Bose–Bose mixture on the four-dimensional hypercubic lattice at filling 1/2 + 1/4

Each site of the infinite four-dimensional hypercubic lattice holds any number of bosons a and b, with n = n_a + n_b. A site has 8 neighbours.
H = −Σ_⟨ij⟩ K_ij + Σ u_i, with K_ij = a_i†a_j + b_i†b_j + h.c. and u = 8n_a(n_a − 1) + 8n_b(n_b − 1) + 4n_a n_b.
Bound e, the lowest energy per site at mean density ⟨n_a⟩ = 1/2 and ⟨n_b⟩ = 1/4.

Bounds and percentage ranges are rounded outwards (lower ends down, upper ends up). Gaps and other percentages come from the printed numbers.

Anderson's bound writes H as a sum of overlapping cluster Hamiltonians h, each at least its lowest level. A chemical potential handles the density: replacing u by v = u + 1.89n_a + 6.12n_b shifts e by 2.475. Each h conserves N = Σ n, so small N can be diagonalized (levels at or near the minimum are rounded down, to certified floors). For the tail of large N, h is bounded by a sum of one-site floors, since ±K_ij ≤ n_i + n_j, and minimizing over the composition gives u ≥ 5n² − 8n. Of the coefficients of n_a and n_b, the lower is used for n.
A bond has h = −K₁₂ + (1/8)(v₁ + v₂). On |a, b⟩, |ab, 0⟩ (symmetrized) it is [1.00125, −2; −2, 1.50125]. For N = 0…4 the lowest levels, with their (N_a, N_b), are 0, −0.7638 (1, 0), −0.7644 (1, 1), −0.512 (2, 1), 0.518 (2, 2). For whole n the floor is 0.625n² − 1.76375n ≥ 1.4n − 3.86625 on each end, so h ≥ 1.4N − 7.7325, which is at least −0.7325 from N = 5 on. So e ≥ −2.475 + 4 × (−0.7644) ≥ −5.533.

Trial states bound e from above. The best Gutzwiller product of one-site states that was found has probabilities P(0), P(1), … ≈ 0.386, 0.487, 0.118, 0.009, <0.001, … with |⟨a⟩| = 0.66 and |⟨b⟩| = 0.48. From its unrounded amplitudes, on-site energy 1.147 and hopping −5.338 give e ≤ −4.191. Products of clusters of 2 sites, holding 1/8 of the bonds, give −4.198. Those of 3 sites, holding 1/6 of the bonds, give −4.200.

In the table, a cluster's bonds first have equal weights within a class, each with its share of its ends. Then each u, n_a, n_b and bond gets its own weight. The chemical potential is optimized for every entry. Sectors up to the listed N are certified one by one, on symmetric states, which hold the lowest level by Perron–Frobenius. Gaps from the reweighted bounds to −4.200 are relative to T = 5.34, the size of the hopping energy in the cluster product.
clusters | sites | N ≤ | states in the largest sector | e ≥ (equal) | e ≥ (reweighted) | gap | seconds
bonds | 2 | 18 | 50 | −5.532 | −5.532 | 25% | 0.6
pairs of adjacent bonds | 3 | 8 | 117 | −5.037 | −5.033 | 16% | 0.5
4-rings | 4 | 10 | 428 | −4.970 | −4.970 | 14% | 0.8

At the optimum the 4-site cluster has N = 3, and P(n) ≈ 0.367, 0.519, 0.111, 0.003, <0.001, …, against 0.386, 0.487, 0.118, 0.009, <0.001, … in the cluster product. Thus −4.970 ≤ e ≤ −4.200, and the Gutzwiller bound is too high by 0.16% to 15% of T.

With the hopping scaled by s, using reweighted 4-rings:
s | e ≥ | Gutzwiller e ≤
1/4 | −0.923 | −0.627
1/2 | −2.195 | −1.671
3/4 | −3.561 | −2.887
5/4 | −6.404 | −5.548
3/2 | −7.855 | −6.938
2 | −10.784 | −9.779
As e is concave in s, the true hopping energy at s = 1 is at least (−10.784 + 4.2)/1 = −6.584 and at most (−4.2 + 0.923)/0.75 < −4.369.